Seven pairs in 14 uncorrelated levels, with constant pairing

A grain has 14 twofold levels at ε₁, …, ε₁₄ = 0, 2, 3, 3.8, 6.6, 7.3, 8, 8.3, 8.3, 9.4, 9.6, 11.8, 12.9, 13. With b_i† creating a pair in level i and n_i = b_i†b_i = 0 or 1, H = Σ 2ε_i n_i − Σ G_ij b_i†b_j, where G_ij = 0.8 for all i and j. Bound the lowest energy E of 14 electrons that are all paired (3,432 states).

Bounds are rounded outwards (lower ones down, upper ones up). Gaps come from the printed numbers.

The best single filling of seven levels gives E ≤ 61.4 − 5.6 = 55.8. Second-order perturbation theory lowers that by 0.8²/0.6 + 0.8²/0.6 + 0.8²/2 + 0.8²/2 + … (49 terms) ≈ 5.835, to 49.965, which the bounds below show to be over E. ⟨H⟩ is linear in the positive matrix P_ij = ⟨b_i†b_j⟩ of trace 7, and a single pair's energies are ≥ −2.52, 2.30, 5.12, 7.02, …, so E ≥ 7·(−2.52) = −17.64. Yang's cap of 7·8/14 = 4 on P's eigenvalues gives E ≥ 4·(−2.52) + 3·2.30 ≥ −3.18.

Projected BCS gives E ≤ 41.962 and diagonalization gives E ≤ 41.916, a gain of 13.884 on the single filling, and gaps are shares of that. Minimizing ⟨H⟩ under more and more conditions that every state obeys (⪰ 0 marks a Gram matrix) gives lower bounds:
(1) P ⪰ 0, ⟨n_i⟩ ≤ 1 and Σ⟨n_i⟩ = 7 (105 moments, 40 ms): E ≥ −0.619, gap 306%. This optimum has |P(1,2)| = 1.00, above √((1 − ⟨n₁⟩)(1 − ⟨n₂⟩)) = √((1 − 1.00)(1 − 1.00)), which (2) forbids.
(2) Holes, ⟨b_i b_j†⟩ ⪰ 0 (105 moments, 40 ms): E ≥ 24.852, gap 123%.
(3) Positive density matrices for all 91 sets of two levels (196 moments, 0.2 s): E ≥ 24.852, no gain to these digits.
(4) ⟨n_i n_j⟩ ⪰ 0 and Σ_j ⟨n_i n_j⟩ = 7⟨n_i⟩ (196 moments, 0.2 s): E ≥ 41.646, gap 1.9%.
(5) The 28 matrices ⟨m b_i†b_j + (1 − m) b_j b_i†⟩ ⪰ 0, with m = n_k or 1 − n_k and i, j ≠ k (196 moments, 0.4 s): E ≥ 41.646, no gain to these digits.
(6) Both halves of (5) separately, with Σ_(k≠i,j) ⟨n_k b_i†b_j⟩ = 6 P_ij for i ≠ j (1,288 moments, 2 s): E ≥ 41.651, gap 1.9%.
At (5), dropping (2) gives 41.493, (3) gives 26.981 and (4) gives 35.851.

Some of the moments at some of these optima (uncertified), beside the trial states':
optimum | (1) | (2) | (4) | projected BCS | diagonalization
⟨n₁⟩ | 1.00 | 0.74 | 0.93 | 0.93 | 0.93
⟨n₄⟩ | 1.00 | 0.50 | 0.84 | 0.84 | 0.84
⟨n₅⟩ | 0.63 | 0.50 | 0.65 | 0.63 | 0.63
⟨n₆⟩ | 0.48 | 0.50 | 0.56 | 0.55 | 0.55
⟨n₇⟩ | 0.37 | 0.50 | 0.47 | 0.46 | 0.46
⟨n₈⟩ | 0.34 | 0.50 | 0.42 | 0.43 | 0.42
⟨n₉⟩ | 0.34 | 0.50 | 0.42 | 0.43 | 0.42
⟨n₁₀⟩ | 0.25 | 0.50 | 0.30 | 0.31 | 0.30
⟨n₁₁⟩ | 0.23 | 0.50 | 0.28 | 0.29 | 0.29
⟨n₁₄⟩ | 0.11 | 0.36 | 0.11 | 0.11 | 0.11
P(7,1) | 0.61 | 0.36 | 0.13 | 0.14 | 0.14
P(7,6) | 0.42 | 0.50 | 0.29 | 0.28 | 0.28
P(7,8) | 0.35 | 0.50 | 0.29 | 0.28 | 0.28
P(7,9) | 0.35 | 0.50 | 0.29 | 0.28 | 0.28
P(7,14) | 0.20 | 0.42 | 0.16 | 0.17 | 0.17
P's top eigenvalue | 7.00 | 6.47 | 2.94 | 2.94 | 2.93

In all, E is 41.651 to 41.916, with the lower bound from step (6), whose own certificate isn't printed. Other sectors are bounded by separate runs of step (6) and of the trial states. A single electron added to level 8 blocks it and brings ε = 8.3, for an energy of 53.840 to 54.100, while 7 pairs have 41.651 to 41.916 and 8 have 57.265 to 57.520. The first minus the mean of the other two, an odd–even difference, is 4.122 to 4.642, so an unpaired electron in this level costs energy.